Sturmian bounds for HeH₁₄¹⁵⁺ as a centred cube with a larger concentric octahedron

Nucleus 1 (charge 2) is at the origin; nuclei 2–9 (charge 1) are 0.64 from the origin along (±1,±1,±1); nuclei 10–15 (charge 1) are 0.96 from the origin along ±x, ±y and ±z. They are held fixed. An electron in ℝ³, at distances r₁, …, r₁₅ from them, has H = −½Δ − 2/r₁ − 1/r₂ − … − 1/r₁₅ in atomic units. We enclose its ground energy E.

Bounds are rounded outwards (lower ones down, upper ones up), and the ratios Mv/v up for E's lower bound and down for its upper one. Gaps and percentages of −E come from the printed bounds.

The point group Oh makes the sites within {2–9} and {10–15} equivalent. The table gives the distances Rᵢⱼ, the potential of the other charges Zⱼ, and ⟨H⟩ (rounded up) in each nucleus's own 1s orbital. Distances, overlaps and matrices are shown rounded, but used unrounded.
site | to 1 | to 2–9 | to 10–15 | Σ Zⱼ/Rᵢⱼ | 1s energy
1 | – | 0.64 (×8) | 0.96 (×6) | 18.8 | −18.1
2 | 0.64 | 0.739 (×3), 1.05 (×3), 1.28 | 0.789 (×3), 1.43 (×3) | 16.7 | −11.6
10 | 0.96 | 0.789 (×4), 1.43 (×4) | 1.36 (×4), 1.92 | 13.4 | −10.5
Site 1 gives E ≤ −18.1, and merging all 16 units of charge gives E ≥ −128.

In the inner product of −½Δ + k²/2, k/rᵢ = Σₙ Pᵢₙ/n, where Pᵢₙ projects on the n² Sturmians of shell n about site i (hydrogen orbitals, all with exponent k). So H ≥ −k²/2 exactly when K = Σ ZᵢPᵢₙ/n is at most k (Birman–Schwinger). Past shell N, replacing 1/n by 1/(N+1) raises K and gives a lower bound on E, while replacing it by 0 gives an upper bound. As Σₙ Pᵢₙ = 1, either leaves a finite matrix.

For N = 1, K ≤ 8 + ½Σ ZᵢPᵢ₁, and that sum's nonzero eigenvalues are those of Mᵢⱼ = S(Rᵢⱼ)Zⱼ, with the overlap S(R) = (1+kR)e^(−kR). For a positive v, the top one lies between the least and greatest (Mv)ᵢ/vᵢ (Collatz–Wielandt). At k = 9.1, S(0.64) = 0.020, S(0.739) = 0.0093, S(0.789) = 0.0063, S(0.96) = 0.0016, S(1.05) = 0.00078 and the rest are under 0.0005. Here are M, with its columns summed over equivalent sites, and a v:
M | 1 | 2–9 | 10–15 | v | Mv/v
1 | 2 | 0.161 | 0.009 | 1 | 2.171
2 | 0.040 | 1.030 | 0.019 | 1 | 1.090
10 | 0.003 | 0.025 | 1.000 | 1 | 1.029
So K ≤ 8 + 2.171/2 ≤ 9.1, and E ≥ −41.405.
For the upper bound, K ≥ Σ ZᵢPᵢ₁. At k = 3.6, S(0.64) = 0.330, S(0.739) = 0.256, S(0.789) = 0.225, S(0.96) = 0.141, S(1.05) = 0.111, S(1.28) = 0.056, S(1.36) = 0.044, S(1.43) = 0.036 and S(1.92) = 0.0079. Here are M, with its columns summed over equivalent sites, and a v:
M | 1 | 2–9 | 10–15 | v | Mv/v
1 | 2 | 2.639 | 0.844 | 7 | 3.749
2 | 0.660 | 2.156 | 0.781 | 4 | 3.701
10 | 0.281 | 1.042 | 1.185 | 2 | 4.253
So K reaches 3.701 ≥ 3.6, and E ≤ −6.48.

More shells, with k tuned, give these bounds in interval arithmetic. Only functions invariant under Oh are needed, as the ground state is positive.
N | functions | tail 16/(N+1) | lower | upper | gap/(−E) | time
1 | 3 | 8 | −40.6 | −6.7 | 172% | 20 ms
2 | 8 | 16/3 | −23.7 | −11.7 | 61% | 20 ms
3 | 15 | 4 | −20.5 | −15.7 | 24% | 20 ms
4 | 25 | 16/5 | −19.9 | −18.3 | 8.1% | 10 ms
6 | 59 | 16/7 | −19.73 | −19.62 | 0.56% | 20 ms
8 | 114 | 16/9 | −19.711 | −19.673 | 0.19% | 30 ms
12 | 306 | 16/13 | −19.701 | −19.687 | 0.071% | 90 ms
16 | 643 | 16/17 | −19.6981 | −19.6923 | 0.029% | 0.4 s
20 | 1164 | 16/21 | −19.6972 | −19.6941 | 0.016% | 1.5 s
From N = 12 to 20 the gap falls like N^−3.0. The upper bound passes site 1's −18.1 by N = 4. An uncertified Ritz calculation in 459 Gaussians gives −19.6951.

A cut only misprices the weight beyond it. Here, uncertified, are the N = 20 trial state's weights ⟨Pᵢₙ⟩ in percent, the Gaussians' ⟨1/rᵢ⟩ = −∂E/∂Zᵢ, and the same derivative of the N = 2 lower bound.
site | n=1 | 2 | 3 | 4 | 5 | 6 | n>6 | ⟨1/rᵢ⟩ | at N=2
1 | 50.5 | 39.5 | 9.5 | 0.3 | 0.1 | <0.1 | 0.1 | 2.79 | 5.24
2 | 6.7 | 25.9 | 40.2 | 22.7 | 3.5 | 0.3 | 0.7 | 1.50 | 2.16
10 | 0.9 | 6.9 | 23.6 | 36.6 | 23.8 | 5.9 | 2.3 | 1.04 | 1.94
So ⟨−½Δ⟩ ≈ −19.70 + 2×2.79 + 8×1.50 + 6×1.04 ≈ 4.1. Cutting only some sites from 16 shells to 2 drops the lower bound from −19.70 to −21.80 for {10–15} (11% of −E), −20.61 for {2–9} (4.6%) and −19.71 for {1} (0.051%).

Multiplying every length by t, at N = 16, with the nuclear repulsion U ≥ 125.9/t:
t | E | gap/(−E) | E + U at least
0.25 | [−53.2030, −53.1997] | 0.0062% | 450
0.5 | [−33.4000, −33.3961] | 0.012% | 218
0.75 | [−24.6602, −24.6555] | 0.019% | 143
1 | [−19.6981, −19.6923] | 0.029% | 106
1.25 | [−16.4903, −16.4828] | 0.046% | 84.2
1.5 | [−14.2450, −14.2352] | 0.069% | 69.6
2 | [−11.314, −11.297] | 0.15% | 51.6
E rises with t (Lieb–Simon), so each row's lower bound holds out to the next, starting from −128 at t = 0. That keeps E + U above He⁺'s −2 for all t ≤ 2.